Handy–Bessis bounds for the potential 1/r⁶ + 0.25r² (two dimensions, ℓ = 0)

A particle in two dimensions has H = p² + V(r), with V = 1/r⁶ + 0.25r² and ħ = 2m = 1. Its angular momentum is ℓ = 0. Bound the lowest level of this sector, E₀.

Bounds, including derived ones, are rounded outwards (lower ones down, upper ones up). Widths come from the printed numbers.

The reduced radial function u obeys −u″ + Uu = Eu, with U = r⁻⁶ − 0.25r⁻² + 0.25r², and vanishes at the origin faster than any power. The lowest state has no node, so μₜ = ∫rᵗu dr are the moments of a positive measure. For a test function h, (H − E)h = R with
  R = −h″ + (0.25r² − 0.25r⁻² + r⁻⁶ − E)h.
At E = E₀, ∫Ru dr = 0. Taking h = rᵗ for any integer t gives
  0.25μₜ₊₂ − Eμₜ − 0.25(2t − 1)²μₜ₋₂ + μₜ₋₆ = 0
With μ₀ = 1, in terms of E, μ₁, μ₋₁, μ₂, μ₋₂, μ₃, μ₋₃ and μ₋₄,
  μ₋₆ = E − 0.25μ₂ + 0.25μ₋₂
  μ₋₇ = −0.25μ₁ + Eμ₋₁ + 2.25μ₋₃
  μ₋₅ = Eμ₁ + 0.25μ₋₁ − 0.25μ₃
  μ₋₈ = −0.25 + Eμ₋₂ + 6.25μ₋₄

Their Hankel matrix must be positive, also when weighted by r. Where that fails, some h has R > 0, which the integral above forbids at E₀. At E = 1.6,
  h = r³ − 9r² + 25r − 17.3 + 4r⁻¹
  h″ = 6r − 18 + 8r⁻³
  R = 0.25r⁵ − 2.25r⁴ + 4.65r³ + 10.075r² − 45.25r + 47.93 − 12.65r⁻¹ + 4.325r⁻² − 8r⁻³ − 9r⁻⁴ + 25r⁻⁵ − 17.3r⁻⁶ + 4r⁻⁷
R is positive for r > 0, with minimum 0.20 at r ≈ 1.63. As h > 0 too, the local energy E + R/h exceeds E, and E₀ > 1.6 (Barta).
At E = 2.4,
  h = r⁴ − 16r³ + 93r² − 226r + 200.3 − 74r⁻¹ + 10r⁻²
  h″ = 12r² − 96r + 186 − 148r⁻³ + 60r⁻⁴
  R = 0.25r⁶ − 4r⁵ + 20.85r⁴ − 18.1r³ − 185.375r² + 623.9r − 687.47 + 234.1r⁻¹ − 73.075r⁻² + 150.5r⁻³ + 30.5r⁻⁴ − 226r⁻⁵ + 200.3r⁻⁶ − 74r⁻⁷ + 10r⁻⁸
R is positive for r > 0, with minimum 0.53 at r ≈ 3.28. Here h changes sign at r ≈ 0.556 and 4.16. Kept only where h < 0, so that hR < 0, the test function is a trial state of energy below E, so E₀ < 2.4.
The table has the best bounds found as more moments are used, each with an exactly checked h. Diagonalization guides the search for E. The interval's width is relative to the first excitation energy in this sector, E₁ − E₀ ≈ 2.23.

moments | matrix size | E₀ | width | seconds
r⁻⁵ to r³ | 5 | ≥ 0.4 | — | 0.02
r⁻⁶ to r⁴ | 6 | ≥ 0.4 | — | 0.03
r⁻⁷ to r⁵ | 7 | ≥ 1.70 | — | 0.04
r⁻⁸ to r⁶ | 8 | [1.70, 2.25] | 0.25 | 0.05
r⁻⁹ to r⁷ | 9 | [1.88, 2.17] | 0.13 | 0.05
r⁻¹¹ to r⁹ | 11 | [1.972, 2.006] | 0.015 | 0.07
r⁻¹³ to r¹¹ | 13 | [1.9981, 2.0026] | 0.0020 | 0.1
r⁻¹⁵ to r¹³ | 15 | [1.99991, 2.00031] | 1.8×10⁻⁴ | 0.2
r⁻¹⁷ to r¹⁵ | 17 | [1.999957, 2.000017] | 2.7×10⁻⁵ | 0.2
r⁻²¹ to r¹⁹ | 21 | [1.99999988, 2.0000006] | 3.2×10⁻⁷ | 0.4

With moments from r⁻¹¹ to r⁹: without the matrix weighted by r, only E₀ ≥ 1.1 is found.

Let E* be the lowest level for ℓ = 1. With test functions h,
  R = −h″ + (0.25r² + 0.75r⁻² + r⁻⁶ − E)h
  0.25μₜ₊₂ − Eμₜ − 0.25(2t + 1)(2t − 3)μₜ₋₂ + μₜ₋₆ = 0
  μ₋₆ = E − 0.25μ₂ − 0.75μ₋₂
  μ₋₇ = −0.25μ₁ + Eμ₋₁ + 1.25μ₋₃
  μ₋₅ = Eμ₁ − 0.75μ₋₁ − 0.25μ₃
At E = 1.9,
  h = r³ − 10r² + 30r − 22.4 + 6r⁻¹
  h″ = 6r − 20 + 12r⁻³
  R = 0.25r⁵ − 2.5r⁴ + 5.6r³ + 13.4r² − 60.75r + 55.06 + 11.1r⁻¹ − 16.8r⁻² − 6.5r⁻³ − 10r⁻⁴ + 30r⁻⁵ − 22.4r⁻⁶ + 6r⁻⁷
R is positive for r > 0, with minimum 0.20 at r ≈ 1.76. Also h > 0, so E* > 1.9.
At E = 2.8,
  h = r⁴ − 18r³ + 116r² − 312r + 321 − 143r⁻¹ + 25r⁻²
  h″ = 12r² − 108r + 232 − 286r⁻³ + 150r⁻⁴
  R = 0.25r⁶ − 4.5r⁵ + 26.2r⁴ − 27.6r³ − 255.8r² + 932.35r − 1037.55 + 166.4r⁻¹ + 171.75r⁻² + 160.75r⁻³ − 15.25r⁻⁴ − 312r⁻⁵ + 321r⁻⁶ − 143r⁻⁷ + 25r⁻⁸
R is positive for r > 0, with minimum 0.52 at r ≈ 3.32. Here h changes sign at r ≈ 0.708 and 4.08, so E* < 2.8.
Moments from r⁻²¹ to r¹⁹ put E* in [2.30816091, 2.3081620], and E* − E₀ in [0.30816031, 0.30816212].